Lowest energy at 6 flux quanta per cell in a hexagonal lattice with plane group p6

A spinless charge in the infinite plane has H = (−i∇ − A)² + V, with

V = −0.2 C₁ + 0.05 C₂
C₁ = cos x + cos y + cos(x − y)
C₂ = cos(4x − y) + cos(3x − 4y) + cos(x + 3y)

The coordinates are the phases bᵢ·r of the cell's reciprocal basis, so ∇² = ∂x² + ∂x∂y + ∂y², with energies in units of ħ²b₁²/2m. Reciprocal vectors G = (h, j) have integer entries, and |G|² = h² + hj + j². Lengths are in units of 1/b₁. The field B = curl A is uniform, and B times the cell's area is 2π × 6. Bound the bottom E₀ of the spectrum.

Bounds are rounded outwards (lower ones down, upper ones up) unless marked ≈, and the factors exp(−X/2) and √(1 − exp(−X)) below are rounded up. Percentages come from the printed numbers.

The cell's area is 4π²/√0.75, so B ≈ 0.826993, and without V the Landau levels are (2n + 1)B. Term by term V ≥ −(0.2×3 + 0.05×3) = −0.75, and subdividing the cell proves V ≥ v = −0.544. Hence E₀ ≥ B + v ≥ 0.282. By the diamagnetic inequality, E₀ is also at least its value with no field, which plane waves put above −0.071. To mix the two, let K = (−i∇ − A)² ≥ B and write H = 0.8K + (0.2K + V). The bracket is at least the bottom of −0.2∇² + V, which plane waves put above −0.281. So E₀ ≥ 0.8B − 0.281 ≥ 0.380, better than either.

Let P project on the lowest Landau level. It turns a wave exp(iG·r) into exp(−X/2) times a unitary, with X = |G|²/2B. These are the waves of V and V²:

wave | G² | sum of coefficients' sizes ≤ | X | exp(−X/2) ≤
C₁ | 1 | 3 | 0.6046 | 0.740
C₂ | 13 | 3 | 7.86 | 0.020
C₃ = cos(2x − y) + cos(x − 2y) + cos(x + y) | 3 | 3 | 1.814 | 0.404
C₄ = cos 2x + cos 2y + cos(2x − 2y) | 4 | 3 | 2.42 | 0.299
C₅ = cos(3x − y) + cos(2x − 3y) + cos(x + 2y) | 7 | 3 | 4.23 | 0.121
C₆ = cos 3x + cos 3y + cos(3x − 3y) | 9 | 3 | 5.44 | 0.066
C₇ = cos(4x − 2y) + cos(2x − 4y) + cos(2x + 2y) | 12 | 3 | 7.26 | 0.027
C₈ = cos 4x + cos 4y + cos(4x − 4y) | 16 | 3 | 9.67 | 0.008
C₉ = cos(5x − 2y) + cos(3x − 5y) + cos(2x + 3y) | 19 | 3 | 11.5 | 0.004
C₁₀ = cos(5x − y) + cos(4x − 5y) + cos(x + 4y) | 21 | 3 | 12.7 | 0.002
C₁₁ = cos(7x − 5y) + cos(5x + 2y) + cos(2x − 7y) | 39 | 3 | 23.6 | 0.001
C₁₂ = cos(8x − 2y) + cos(6x − 8y) + cos(2x + 6y) | 52 | 3 | 31.4 | 0.001

So ‖PVP‖ ≤ 0.6×0.74 + 0.15×0.02 = 0.447. Each wave leaks out of the level with amplitude √(1 − exp(−X)), so the squared coupling to higher levels is at most (0.6×0.674 + 0.15×1)² ≤ 0.308. It's also at most ‖PV²P‖, and
V² = 0.06375 + 0.04 C₁ + 0.0025 C₂ + 0.04 C₃ + 0.02 C₄ − 0.01 C₅ − 0.01 C₆ − 0.01 C₇ − 0.01 C₈ − 0.01 C₉ − 0.01 C₁₀ + 0.0025 C₁₁ + 0.00125 C₁₂
makes that at most 0.06375 + 0.12×0.74 + 0.0075×0.02 + 0.12×0.404 + 0.06×0.299 + 0.03×0.121 + 0.03×0.066 + 0.03×0.027 + 0.03×0.008 + 0.03×0.004 + 0.03×0.002 + 0.0075×0.001 + 0.00375×0.001 ≤ 0.226. The two blocks of H are at least B − 0.447 ≥ 0.3799 and 3B + v ≥ 1.9369. The 2×2 matrix with that diagonal and squared coupling 0.226 gives E₀ ≥ 0.246, which is no improvement. From above, the level's Gaussian state damps each wave by exp(−X). Centred at (0, 0)π, where C₁ ≈ 3.00 and C₂ ≈ 3.00, it gives E₀ ≤ 0.500.

The unitaries for (1, 0) and (0, 1) commute up to exp(±2πi × 1/6), so they reduce to 6×6 clock and shift matrices, times phases exp(iθ₁) and exp(iθ₂). Now let P keep N levels. At each θ, Ritz's method gives an upper bound. Any E < (2N + 1)B + v is a lower one if no eigenvalue falls below it on subtracting [PV²P − (PVP)²]/[(2N + 1)B + v − E] (Schur). The best state's energy is stationary in θ, so a grid of half-spacing δ misses it by at most ½Σ|V(G)|(|h| + |j|)²δ² ≈ 2.85δ², an allowance that the lower bounds include.

N | (2N + 1)B + v | E₀ ≥ | E₀ ≤ | width/(B − E₀) | allowance for θ | time
1 | 1.94 | 0.467 | 0.499 | 9.1% | 0.00027 | 1.7 s
2 | 3.59 | 0.4756 | 0.4792 | 1.0% | 0.00027 | 1.7 s
4 | 6.90 | 0.47654 | 0.47733 | 0.23% | 0.00027 | 2.6 s
8 | 13.51 | 0.47676 | 0.47720 | 0.13% | 0.00027 | 6.8 s
14 | 23.44 | 0.47679 | 0.47708 | 0.083% | 0.00027 | 19 s

So 0.47679 ≤ E₀ ≤ 0.47708, and the lattice lowers the energy by between 0.34991 and 0.35021. The lowest level's upper bound alone finds 94% of the proved 0.34991. At other fields:

flux quanta | B | E₀ | B − E₀
0 | 0 | [−0.071, −0.070] | [0.070, 0.071]
3 | 0.4135 | [0.171, 0.173] | [0.240, 0.243]
6 | 0.826993 | [0.47679, 0.47708] | [0.34991, 0.35021]
12 | 1.65399 | [1.208, 1.209] | [0.444, 0.446]